Barta's bound for the Heisenberg model on an 11-site fragment of the simple cubic lattice

For 11 spins 1/2, H = Σ Sᵢ·Sⱼ over 12 bonds: 1–2, 1–5, 2–6, 3–4, 3–10, 4–11, 5–6, 6–7, 6–8, 8–10, 9–10, 10–11. Bound the lowest energy E with total Sᶻ = 3/2, and the step from E to the lowest energy with Sᶻ = 5/2.

Bounds are rounded outwards (lower ones down, upper ones up) unless marked “about”. Errors and the step's range come from the printed bounds.

Rotating the sublattice {1,4,6,10} by π about z (Marshall) makes every exchange element −1/2, so E ≥ min Hψ/ψ for any ψ > 0 on the 330 configurations with 4 spins down. By Lieb–Mattis the ground state has spin (7 − 4)/2 = 3/2, so E is its energy. If a counts antiparallel bonds, ψ = 1 has Hψ/ψ = 3 − a. As a is at most 12 and averages 12×2×4×7/(11×10) = 336/55, −9 ≤ E ≤ −3.109.

Take ψ = tᵃ with t = 1.37. Exchanging an antiparallel bond's spins adds −½t^(the change in a) to the diagonal energy. The worst configuration at each a:
a | configurations | down spins of the worst | Hψ/ψ
12 | 1 | {1,4,6,10} | −3 − ½(4t⁻² + 2t⁻³ + 6t⁻⁴) ≥ −5.307
10 | 6 | {1,3,6,10} | −2 − ½(t² + 1 + t⁻¹ + 3t⁻² + t⁻³ + 3t⁻⁴) ≥ −5.223
9 | 12 | {1,4,6,9} | −1.5 − ½(t³ + 2 + 3t⁻² + t⁻³ + 2t⁻⁴) ≥ −5.064
8 | 35 | {1,4,6,8} | −1 − ½(t⁴ + 2 + t⁻¹ + 4t⁻²) ≥ −5.192
7 | 74 | {2,4,6,9} | −0.5 − ½(t³ + t² + 4 + t⁻¹) ≥ −5.090
6 | 90 | {2,4,6,8} | −½(t⁴ + 2t² + t + 2) ≥ −5.324
5 | 68 | {1,3,4,7} | 0.5 − ½(t⁴ + t³ + t² + 2) ≥ −4.486
4 | 28 | {1,2,3,4} | 1 − ½(2t⁴ + 2t²) ≥ −4.400
3 | 14 | {2,6,7,8} | 1.5 − ½(2t⁴ + t²) ≥ −2.962
2 | 2 | {1,2,5,6} | 2 − ½(t² + t) ≥ 0.376
So E ≥ −5.324. Raising t worsens the row a = 6, and lowering it a = 12. Numerically, those values of a hold 6.5% and 30% of the true state's weight.

For comparison, H is the sum of the stars of 2 and 4 bonds around {1,4,6,10}, with the minima −(2 + 2)/4 and −(4 + 2)/4, so E ≥ −2×1 − 2×1.5 = −5.

The eigenvector certifies −4.82362 ≤ E ≤ −4.82361. Barta's and Rayleigh's bounds, each optimized, with parameters counted after symmetry and errors relative to that upper end:
  tᵃ (1 parameter): −5.313 (10%) and −4.400 (8.8%)
  a factor per bond and site (8 parameters): −4.914 (1.9%) and −4.598 (4.7%)
  + pairs at distance 2 (14 parameters): −4.874 (1.0%) and −4.794 (0.61%)
  + all pairs (20 parameters): −4.862 (0.80%) and −4.82328 (0.0068%)
Rayleigh's best t is about 1.645, and at its unrounded value Barta's bound is about −9.0.

With 3 spins down, such functions give [−3.638, −3.548]. So by them alone the step lies between −3.638 + 4.82328 = 1.18528 and −3.548 + 4.862 = 1.314. That sector's eigenvector certifies [−3.56295, −3.56294], and the two eigenvectors narrow the difference to [1.26066, 1.26068].